Casimir inequalities for a spin-(½, 1, ½) Heisenberg strip with three sites, one triangle and one square per cell

Each cell n ∈ ℤ has spins aₙ, bₙ and cₙ of lengths ½, 1 and ½ (ħ = 1), and

H = Σₙ [aₙ·bₙ + aₙ·cₙ + aₙ·aₙ₊₁ + bₙ·cₙ + cₙ·aₙ₊₂].

Bound the ground-state energy per cell, e, in exact rationals by adding angular momenta.

Bounds and percentage ranges are rounded outwards (lower ends down, upper ends up), but a fraction's decimal after ≈ is rounded to the nearest. The gap and percentages come from the printed bounds.

Averaged over n, let x = ⟨aₙ·bₙ⟩, y = ⟨aₙ·cₙ⟩, z = ⟨aₙ·aₙ₊₁⟩, u = ⟨bₙ·cₙ⟩ and v = ⟨cₙ·aₙ₊₂⟩, so that e = x + y + z + u + v. A block here is two groups of spins, with one coupling inside each and one between them. The pairs in a group of total length A add up to [A(A + 1) − Σs(s + 1)]/2, and groups of lengths A ≥ B have a scalar product in [−B(A + 1), AB]. A block's lowest level is a linear inequality on the means, and a linear program combines these.

Single bonds give x ≥ −1, y ≥ −3/4, z ≥ −3/4, u ≥ −1 and v ≥ −3/4, so e ≥ −1 − 3/4 − 3/4 − 1 − 3/4 = −17/4 = −4.25.

Blocks of three spins:
- With a₁ + c₁ of length 0 or 1, b₁·(a₁ + c₁) + 2 a₁·c₁ is at least 0 − 3/2 = −3/2 or −2 + 1/2 = −3/2, so x + 2y + u ≥ −3/2 (the last optimum had −7/2).
- a₁·(b₁ + a₂) ≥ −½×(3/2 + 1), so x + z ≥ −5/4 (was −7/4).
- a₃·(c₁ + a₂) ≥ −½×(1 + 1), so z + v ≥ −1 (was −3/2).
- c₁·(b₁ + a₃) ≥ −½×(3/2 + 1), so u + v ≥ −5/4 (was −7/4).
Then e = (1/2)(x + 2y + u) + (1/2)(x + z) + (1/2)(z + v) + (1/2)(u + v) ≥ −3/4 − 5/8 − 1/2 − 5/8 = −5/2 = −2.5. An optimal point is x = −3/4, y = 0, z = −1/2, u = −3/4, v = −1/2.

Blocks of four spins:
- a₂·(a₁ + b₂ + a₃) ≥ −½×(2 + 1), so x + 2z ≥ −3/2 (was −7/4).
- a₃·(c₁ + a₂ + b₃) ≥ −½×(2 + 1), so x + z + v ≥ −3/2 (was −7/4).
- a₃·(c₁ + a₂ + a₄) ≥ −½×(3/2 + 1), so 2z + v ≥ −5/4 (was −3/2).
Then e = (1/2)(x + 2y + u) + (1/6)(x + 2z) + (1/3)(x + z + v) + (1/6)(2z + v) + (1/2)(u + v) ≥ −3/4 − 1/4 − 1/2 − 5/24 − 5/8 = −7/3 ≈ −2.3333. An optimal point is x = −2/3, y = 0, z = −5/12, u = −5/6, v = −5/12.

Blocks of five spins:
- a₃·(c₁ + a₂ + b₃ + a₄) ≥ −½×(5/2 + 1), so x + 2z + v ≥ −7/4 (was −23/12).
Then e = (1/2)(x + 2y + u) + (1/2)(x + 2z + v) + (1/2)(u + v) ≥ −3/4 − 7/8 − 5/8 = −9/4 = −2.25. An optimal point is x = −1/2, y = −1/4, z = −1/4, u = −1/2, v = −3/4. Such blocks of six gain nothing in x, y, z, u and v alone.

Bring in the uncoupled p = ⟨bₙ·aₙ₊₁⟩, q = ⟨bₙ·aₙ₊₂⟩ and r = ⟨aₙ·aₙ₊₂⟩, which must cancel in the end:
- With a₁ + b₁ of length ½ or 3/2, 3 c₁·(a₁ + b₁) + a₁·b₁ is at least −9/4 − 1 = −13/4 or −15/4 + 1/2 = −13/4, so x + 3y + 3u ≥ −13/4.
- With a₁ + b₁ + a₃ of length 0, 1 or 2, 4 c₁·(a₁ + b₁ + a₃) + a₁·b₁ + a₁·a₃ + b₁·a₃ is at least 0 − 7/4 = −7/4, −4 − 3/4 = −19/4 or −6 + 5/4 = −19/4, so x + 4y + 4u + 4v + q + r ≥ −19/4.
- With b₁ + a₂ of length ½ or 3/2, 3 a₁·(b₁ + a₂) + b₁·a₂ is at least −9/4 − 1 = −13/4 or −15/4 + 1/2 = −13/4, so 3x + 3z + p ≥ −13/4.
- With a₁ + b₁ of length ½ or 3/2, −3 a₃·(a₁ + b₁) + a₁·b₁ is at least −3/4 − 1 = −7/4 or −9/4 + 1/2 = −7/4, so x − 3q − 3r ≥ −7/4.
- With a₂ + a₃ of length 0 or 1, −b₁·(a₂ + a₃) + a₂·a₃ is at least 0 − 3/4 = −3/4 or −1 + 1/4 = −3/4, so z − p − q ≥ −3/4.
- With b₁ + a₃ of length ½ or 3/2, 3 c₁·(b₁ + a₃) + b₁·a₃ is at least −9/4 − 1 = −13/4 or −15/4 + 1/2 = −13/4, so 3u + 3v + q ≥ −13/4.
Then e = (1/4)(x + 2y + u) + (1/36)(x + 3y + 3u) + (5/48)(x + 4y + 4u + 4v + q + r) + (1/3)(x + 2z + v) + (1/12)(3x + 3z + p) + (5/144)(x − 3q − 3r) + (1/12)(z − p − q) + (1/12)(3u + 3v + q) ≥ −3/8 − 13/144 − 95/192 − 7/12 − 13/48 − 35/576 − 1/16 − 13/48 = −53/24 ≈ −2.2083. An optimal point is x = −3/4, y = 1/12, z = −3/8, u = −11/12, v = −1/4, p = 1/8, q = 1/4, r = 1/12.

Bring in the uncoupled t = ⟨aₙ·bₙ₊₁⟩, which must cancel in the end:
- With a₁ + b₁ and a₂ + a₃ of lengths (½, 0), (½, 1), (3/2, 0) or (3/2, 1), −6 (a₁ + b₁)·(a₂ + a₃) + 4 a₁·b₁ + 3 a₂·a₃ is at least 0 − 4 − 9/4 = −25/4, −3 − 4 + 3/4 = −25/4, 0 + 2 − 9/4 = −1/4 or −9 + 2 + 3/4 = −25/4, so 4x − 3z − 6p − 6q − 6r ≥ −25/4.
- With a₁ + b₂ + a₃ of length 0, 1 or 2, 4 a₂·(a₁ + b₂ + a₃) + a₁·b₂ + a₁·a₃ + b₂·a₃ is at least 0 − 7/4 = −7/4, −4 − 3/4 = −19/4 or −6 + 5/4 = −19/4, so 4x + 8z + p + r + t ≥ −19/4.
- With c₁ + a₃ of length 0 or 1, −2 a₁·(c₁ + a₃) + c₁·a₃ is at least 0 − 3/4 = −3/4 or −1 + 1/4 = −3/4, so −2y + v − 2r ≥ −3/4.
- a₁·b₂ ≤ ½×1, so t ≤ 1/2.
Then e = (4/33)(x + 2y + u) + (29/132)(x + 4y + 4u + 4v + q + r) + (1/33)(x + z + v) + (1/33)(x + 2z + v) + (2/99)(4x − 3z − 6p − 6q − 6r) + (4/33)(4x + 8z + p + r + t) + (13/396)(x − 3q − 3r) + (2/33)(−2y + v − 2r) − (4/33)t ≥ −2/11 − 551/528 − 1/22 − 7/132 − 25/198 − 19/33 − 91/1584 − 1/22 − 2/33 = −289/132 ≈ −2.1894. An optimal point is x = −10/11, y = 13/132, z = −1/4, u = −26/33, v = −15/44, p = 37/132, q = 23/132, r = 7/66, t = 1/2.

All two-group blocks of up to six among nine consecutive spins (ordered a₁, b₁, c₁, a₂, …), with 24 unknowns, give e ≥ −2.1201 from 20 inequalities, a separate certificate that is not printed. The uncoupled p, q, r and t were picked with hindsight, by trying subsets of the means in this program's certificate.

From above, take products of blocks in which two groups at full length are coupled to their least total spin. The projection theorem gives the moments, and a bond between blocks has their product. Periods of 1, 2 and 3 cells were searched.
- Single spins, repeated every three cells: point a₁, c₁, a₂, c₂, b₃ up and b₁, b₂, a₃, c₃ down. Then x = −1/2, y = 1/4, z = (1/4 − 2×1/4)/3 = −1/12, u = −1/2 and v = (−2×1/4 + 1/4)/3 = −1/12, so e ≤ −11/12 ≈ −0.9167.
- Pairs, repeated every three cells: couple b₁ with c₁ to total spin ½, pointing down, so that ⟨b₁·c₁⟩ = −1, ⟨bᶻ₁⟩ = −2/3 and ⟨cᶻ₁⟩ = 1/6; likewise b₂ with a₂, pointing up; likewise b₃ with c₃, pointing up; point a₁ up and c₂, a₃ down. Then x = (−2×1/3 − 1)/3 = −5/9, y = 1/12, z = (−1/12 + 1/12 − 1/4)/3 = −1/12, u = (−2×1 − 1/3)/3 = −7/9 and v = (−1/12 − 1/4 + 1/36)/3 = −11/108, so e ≤ −155/108 ≈ −1.4352.
- Up to five spins, repeated every cell: couple a₁ + c₁ (spin 1) with b₁ to a singlet, so that, for example, ⟨a₁·b₁⟩ = −1. Then x = −1, y = 1/4, z = 0, u = −1 and v = 0, so e ≤ −7/4 = −1.75.

Numerically, locally translation-invariant density matrices on 9 spins certify e ≥ −1.970 (0.5 s for the best cluster tried), and a matrix-product state of bond dimension 32 certifies e ≤ −1.942 (0.7 s). The gap between the rational bounds −2.1201 (from all two-group blocks) and −7/4 is 0.370, about 19% of |e| ≈ 1.942. By the numerical bounds, the rational lower bound's own error is 40 to 49% of that gap.

The matrix-product state has x = −0.828, y = 0.179, z = −0.163, u = −0.920, v = −0.210, p = 0.114, q = 0.180, r = −0.005 and t = 0.177 (uncertified). Its excess over −289/132 is the sum of each inequality's slack times its multiplier:

inequality | slack | multiplier | product
x + 2y + u ≥ −3/2 | 0.110 | 4/33 | 0.013
x + 4y + 4u + 4v + q + r ≥ −19/4 | 0.293 | 29/132 | 0.064
x + z + v ≥ −3/2 | 0.299 | 1/33 | 0.009
x + 2z + v ≥ −7/4 | 0.386 | 1/33 | 0.012
4x − 3z − 6p − 6q − 6r ≥ −25/4 | 1.693 | 2/99 | 0.034
4x + 8z + p + r + t ≥ −19/4 | 0.420 | 4/33 | 0.051
x − 3q − 3r ≥ −7/4 | 0.397 | 13/396 | 0.013
−2y + v − 2r ≥ −3/4 | 0.192 | 2/33 | 0.012
t ≤ 1/2 | 0.323 | 4/33 | 0.039

These products, from the rounded means, add up to 0.247.

With coupling J on the v bonds, e = x + y + z + u + Jv. Leaving out the uncoupled pairs, the inequalities above give:

J | optimal x, y, z, u, v | e ≥
0 to 1 | −1, 1/4, −1/4, −1, −1/4 | −2 − (1/4)J
1 to 4 | −1/2, −1/4, −1/4, −1/2, −3/4 | −3/2 − (3/4)J